Charge transfer with four strictly correlated electrons on 7 sites of a simple cubic lattice

A finite lattice model has four electrons, at most one per site. The sites are A (0,0,0), B (0,1,0), C (0,1,1), D (4,0,0), E (3,1,0), F (4,1,0), G (4,2,0). The softened Coulomb pair energy 240/(r + 1) is rounded to w = 120, 99, 80, 60, 58, 48, 47, 46, 44 at squared distances r² = 1, 2, 4, 9, 10, 16, 17, 18, 20. For 0 ≤ x ≤ 0.8 the mean occupations are ρ = A 0.2 + x, B 0.6, C x, D 0.6, E 0.7, F 0.9 − x, G 1 − x. A plan is a mixture of configurations (lists of occupied sites) with these means, and V(x) is the least mean repulsion of any plan.

The pair energies are
    B   C  D  E   F   G
A 120  99 48 58  47  44
B     120 47 60  48  47
C         46 58  47  46
D            99 120  80
E               120  99
F                   120

Lower bounds. For a potential u on the sites, let c be the least of repulsion minus summed u over the 35 configurations. Averaging over a plan gives V(x) ≥ c + Σ u_i ρ_i(x), a line of slope u_A + u_C − u_F − u_G. Each u below is optimal at the stated x, and a configuration that attains c is in brackets.
1. At x = 0, u = (0, 6, 2, 150, 182, 212, 150) has c = 488 − 544 = −56 (AEFG) and Σuρ = 561.8 − 360x, so V ≥ 505.8 − 360x.
2. At x = 0.8, u = (89, 111, 87, 4, 46, 12, 0) has c = 515 − 333 = 182 (ABCE) and Σuρ = 129.8 + 164x, so V ≥ 311.8 + 164x.
3. Lines 1 and 2 cross at x ≈ 0.37, where u = (19, 23, 0, 43, 65, 83, 39) has c = 430 − 168 = 262 (ABDF) and Σuρ = 202.6 − 103x, so V ≥ 464.6 − 103x.
4. Lines 1 and 3 cross at x ≈ 0.16, where u = (0, 6, 2, 61, 93, 123, 61) has c = 429 − 218 = 211 (ACEF) and Σuρ = 277 − 182x, so V ≥ 488 − 182x.
5. Lines 2 and 3 cross at x ≈ 0.57, where u = (2, 24, 0, 6, 48, 27, 2) has c = 432 − 80 = 352 (ABDE) and Σuρ = 78.3 − 27x, so V ≥ 430.3 − 27x.
6. Lines 3 and 4 cross at x ≈ 0.30, where u = (19, 23, 0, 55, 85, 115, 59) has c = 426 − 216 = 210 (ABFG) and Σuρ = 272.6 − 155x, so V ≥ 482.6 − 155x.
7. Lines 3 and 5 cross at x ≈ 0.45, where u = (2, 24, 0, 25, 48, 46, 2) has c = 432 − 99 = 333 (ABDE) and Σuρ = 106.8 − 46x, so V ≥ 439.8 − 46x.
8. Lines 2 and 5 cross at x ≈ 0.62, where u = (76, 98, 74, 4, 46, 25, 0) has c = 481 − 273 = 208 (ABCF) and Σuρ = 131.1 + 125x, so V ≥ 339.1 + 125x.
9. Lines 3 and 6 cross at x ≈ 0.35, where u = (19, 23, 0, 55, 77, 107, 51) has c = 430 − 204 = 226 (ABDF) and Σuρ = 251.8 − 139x, so V ≥ 477.8 − 139x.
10. Lines 3 and 7 cross at x ≈ 0.44, where u = (2, 23, 0, 26, 48, 66, 22) has c = 430 − 117 = 313 (ABDF) and Σuρ = 144.8 − 86x, so V ≥ 457.8 − 86x.

Upper bounds. At both ends, and wherever the highest line changes, a plan attains it:
x = 0: 0.3 BDFG + 0.2 AEFG + 0.2 BEFG + 0.2 DEFG + 0.1 BDEG costs 0.3·462 + 0.2·488 + 0.2·494 + 0.2·638 + 0.1·432 = 505.8.
Lines 1 and 4, x = 17.8/178 = 0.1: 0.3 AEFG + 0.3 BDFG + 0.2 BDEG + 0.1 BDEF + 0.1 CEFG costs 0.3·488 + 0.3·462 + 0.2·432 + 0.1·494 + 0.1·490 = 469.8.
Lines 4 and 6, x = 5.4/27 = 0.2: 0.3 BDEG + 0.3 BDFG + 0.2 ACEF + 0.2 AEFG costs 0.3·432 + 0.3·462 + 0.2·429 + 0.2·488 = 451.6.
Lines 6 and 9, x = 4.8/16 = 0.3: 0.3 ACEF + 0.3 BDEG + 0.2 BDFG + 0.1 ABFG + 0.1 ADEG costs 0.3·429 + 0.3·432 + 0.2·462 + 0.1·426 + 0.1·428 = 436.1.
Lines 9 and 3, x = 13.2/36 = 11/30: 13/30 BDEG + 7/30 ACEF + 1/6 ABFG + 2/15 ACDF + 1/30 ADEG costs (13/30)·432 + (7/30)·429 + (1/6)·426 + (2/15)·407 + (1/30)·428 = 2561/6.
Lines 3 and 10, x = 6.8/17 = 0.4: 0.4 BDEG + 0.3 ACEF + 0.1 ABDF + 0.1 ABFG + 0.1 ACDG costs 0.4·432 + 0.3·429 + 0.1·430 + 0.1·426 + 0.1·363 = 423.4.
Lines 10 and 7, x = 18/40 = 0.45: 0.4 ACEF + 0.3 BDEG + 0.25 ABDG + 0.05 BCDF costs 0.4·429 + 0.3·432 + 0.25·386 + 0.05·428 = 419.1.
Lines 7 and 5, x = 9.5/19 = 0.5: 0.4 ACEF + 0.3 ABDG + 0.2 BDEG + 0.1 BCDE costs 0.4·429 + 0.3·386 + 0.2·432 + 0.1·430 = 416.8.
Lines 5 and 8, x = 91.2/152 = 0.6: 0.3 ABDG + 0.3 ACEF + 0.2 BCDE + 0.1 ABEG + 0.1 ACDE costs 0.3·386 + 0.3·429 + 0.2·430 + 0.1·428 + 0.1·408 = 414.1.
Lines 8 and 2, x = 27.3/39 = 0.7: 0.4 ACDE + 0.2 ABCF + 0.2 ABEG + 0.1 ABDG + 0.1 BCDE costs 0.4·408 + 0.2·481 + 0.2·428 + 0.1·386 + 0.1·430 = 426.6.
x = 0.8: 0.4 ACDE + 0.3 ABCE + 0.2 ABDG + 0.1 ABCF costs 0.4·408 + 0.3·515 + 0.2·386 + 0.1·481 = 443.
Mixing neighbouring plans attains it in between, so V is exact throughout. Its greatest sag below its end-to-end chord is 51.38, and relative to that the largest gap was 105% with 2 lines, 21% with 3, 18% with 4, 6.0% with 5 to 7, 1.4% with 8 and 1.2% with 9.

At a kink two potentials are optimal, so their difference stops a combination of counts n from fluctuating:
x | slope | in every optimal plan
0.1 | −360 → −182 | n(ABC) = 1
0.2 | −182 → −155 | 27n(A) + 25n(B) + 6n(CG) + 2n(D) = 33, and also n(AB) = 1
0.3 | −155 → −139 | n(EFG) = 2
11/30 | −139 → −103 | n(ABC) − n(F) = 1
0.4 | −103 → −86 | n(BC) = 1
0.45 | −86 → −46 | n(B) − n(D) − 20n(FG) = −20, and also n(FG) = 1
0.5 | −46 → −27 | n(DF) = 1
0.6 | −27 → 125 | n(ABC) = 2
0.7 | 125 → 164 | n(ABC) − n(F) = 2
For any bias b between −360 and −182, V(x) − bx is least at x = 0.1.